Completing the square for a linear rotor in an axial field

(a) A linear rotor has H = L² + V with V = 10 cos²θ − 4 cos³θ, in units of its rotational constant. E₀ is its lowest energy. Bound E₀ from below by factorizing H, and from above by a trial state.
(b) As in (a), with V = 10 cos²θ − 16 cos³θ.

Bounds are rounded outwards (lower ones down, upper ones up). Gaps, and the percentages by which bounds miss, come from the rounded numbers as printed.

(a) The ground state has no node, so work among functions of θ alone. Here ∇²ψ = ψ″ + ψ′ cot θ, with weight sin θ. With c = cos θ ∈ [−1, 1], V = 10c² − 4c³.

For real W(θ), integrating ‖ψ′ + Wψ‖² by parts gives H = A†A + U, with A = d/dθ + W and U = V + div W − W², where div W = W′ + W cot θ. As A†A ≥ 0, E₀ ≥ inf U, and a number lies under U if the difference can be written with no negative term.

With W = ac sin θ, U = a²c⁴ − 4c³ + (−a² + 3a + 10)c² − a, and inf U is largest near a = −1.82. For W = −(9c/5) sin θ,
  div W = 9/5 − 27c²/5 and W² = 81c²/25 − 81c⁴/25
  U = 81c⁴/25 − 4c³ + 34c²/25 + 9/5
  U − 9/5 = 81c⁴/25 − 4c³ + 34c²/25 = (81/25)c²(c − 50/81)² + 254c²/2025 ≥ 0
so E₀ ≥ 9/5 = 1.8.

With W = (kc² + bc + a) sin θ, U = k²c⁶ + 2bkc⁵ + (2ak + b² − k²)c⁴ + (2ab − 2bk + 4k − 4)c³ + (a² − 2ak − b² + 3b + 10)c² + (−2ab + 2a − 2k)c − a² − b, and inf U is largest near a = 0.182, b = −2.14 and k = 0.514. For W = (5c²/12 − 25c/12 + 1/6) sin θ,
  div W = 5c³/3 − 25c²/4 − c/2 + 25/12 and W² = −25c⁶/144 + 125c⁵/72 − 155c⁴/36 − 25c³/24 + 641c²/144 − 25c/36 + 1/36
  U = 25c⁶/144 − 125c⁵/72 + 155c⁴/36 − 31c³/24 − 101c²/144 + 7c/36 + 37/18
  U − 2 = (c + 1/4)²[(c − 1/2)²[(1 − c)(425/288 − 25c/144) + 1469/768] + (1/8)(c + 23/288)² + 10433/663552] + (931/589824 − 79c/73728) ≥ 0
so E₀ ≥ 2.

Upper bound. The mean energy of any trial state is at least E₀. Take ψ = 1 + c, so that ψ′ = −sin θ. Averaging over the normalized measure, ⟨cⁿ⁺²⟩/⟨cⁿ⟩ = (n + 1)/(n + 3) and odd moments vanish, so ⟨c²⟩ = 1/3 and ⟨c⁴⟩ = 1/5. Then
  norm = ⟨c² + 2c + 1⟩ = 1/3 + 1 = 4/3
  kinetic = ⟨−c² + 1⟩ = −1/3 + 1 = 2/3
  potential = ⟨−4c⁵ + 2c⁴ + 16c³ + 10c²⟩ = 2/5 + 10/3 = 56/15
and E₀ ≤ (2/3 + 56/15)/(4/3) = 33/10 = 3.3.

A more flexible state does better. Take ψ = 1 + c/4 − 3c²/4, so that ψ′ = (3c/2 − 1/4) sin θ. With ⟨c⁶⟩ = 1/7 as well,
  norm = ⟨9c⁴/16 − 3c³/8 − 23c²/16 + c/2 + 1⟩ = 9/80 − 23/48 + 1 = 19/30
  kinetic = ⟨−9c⁴/4 + 3c³/4 + 35c²/16 − 3c/4 + 1/16⟩ = −9/20 + 35/48 + 1/16 = 41/120
  potential = ⟨−9c⁷/4 + 57c⁶/8 + 2c⁵ − 131c⁴/8 + c³ + 10c²⟩ = 57/56 − 131/40 + 10/3 = 113/105
and E₀ ≤ (41/120 + 113/105)/(19/30) = 1191/532 < 2.239.

So 2.000 ≤ E₀ ≤ 2.239, a gap of 11% of the zero-point energy. Numerically (uncertified) E₀ ≈ 2.1963. On the same scale the lower bounds 1.800 and 2.000 miss it by 18% and 8.9%, and the upper bounds 3.300 and 2.239 by 50% and 1.9%. In the numerical state, and for the last W, ⟨A†A⟩ makes up 13% of E₀ − 2 and ⟨U − 2⟩ the other 87%.

(b) With c = cos θ ∈ [−1, 1], V = 10c² − 16c³.

With W = ac² sin θ, U = a²c⁶ − a²c⁴ + (4a − 16)c³ + 10c² − 2ac, and inf U is largest near a = 2.48. For W = (7c²/3) sin θ,
  div W = 28c³/3 − 14c/3 and W² = 49c⁴/9 − 49c⁶/9
  U = 49c⁶/9 − 49c⁴/9 − 20c³/3 + 10c² − 14c/3
  U + 7/4 = (28/9)(c − 3/4)² + (49/9)c²(c² − 5/6)² + (98/27)c²(c − 45/49)² + 743c²/15876 ≥ 0
so E₀ ≥ −7/4 = −1.75.

Upper bound. Take ψ = 1 + c, so that ψ′ = −sin θ. Averaging over the normalized measure, ⟨cⁿ⁺²⟩/⟨cⁿ⟩ = (n + 1)/(n + 3) and odd moments vanish, so ⟨c²⟩ = 1/3 and ⟨c⁴⟩ = 1/5. Then
  norm = ⟨c² + 2c + 1⟩ = 1/3 + 1 = 4/3
  kinetic = ⟨−c² + 1⟩ = −1/3 + 1 = 2/3
  potential = ⟨−16c⁵ − 22c⁴ + 4c³ + 10c²⟩ = −22/5 + 10/3 = −16/15
and E₀ ≤ (2/3 − 16/15)/(4/3) = −3/10 = −0.3.

A more flexible state does better. Take ψ = 1 + 2c + c², so that ψ′ = (−2c − 2) sin θ. With ⟨c⁶⟩ = 1/7 as well,
  norm = ⟨c⁴ + 4c³ + 6c² + 4c + 1⟩ = 1/5 + 2 + 1 = 16/5
  kinetic = ⟨−4c⁴ − 8c³ + 8c + 4⟩ = −4/5 + 4 = 16/5
  potential = ⟨−16c⁷ − 54c⁶ − 56c⁵ − 4c⁴ + 24c³ + 10c²⟩ = −54/7 − 4/5 + 10/3 = −544/105
and E₀ ≤ (16/5 − 544/105)/(16/5) = −13/21 < −0.61.

So −1.75 ≤ E₀ ≤ −0.61, a gap of 22% of the zero-point energy (5.17). Numerically (uncertified) E₀ ≈ −0.833. On the same scale the lower bound misses it by 18%, and the upper bounds −0.30 and −0.61 by 10% and 4.3%. In the numerical state, ⟨A†A⟩ makes up 43% of E₀ + 7/4 and ⟨U + 7/4⟩ the other 57%.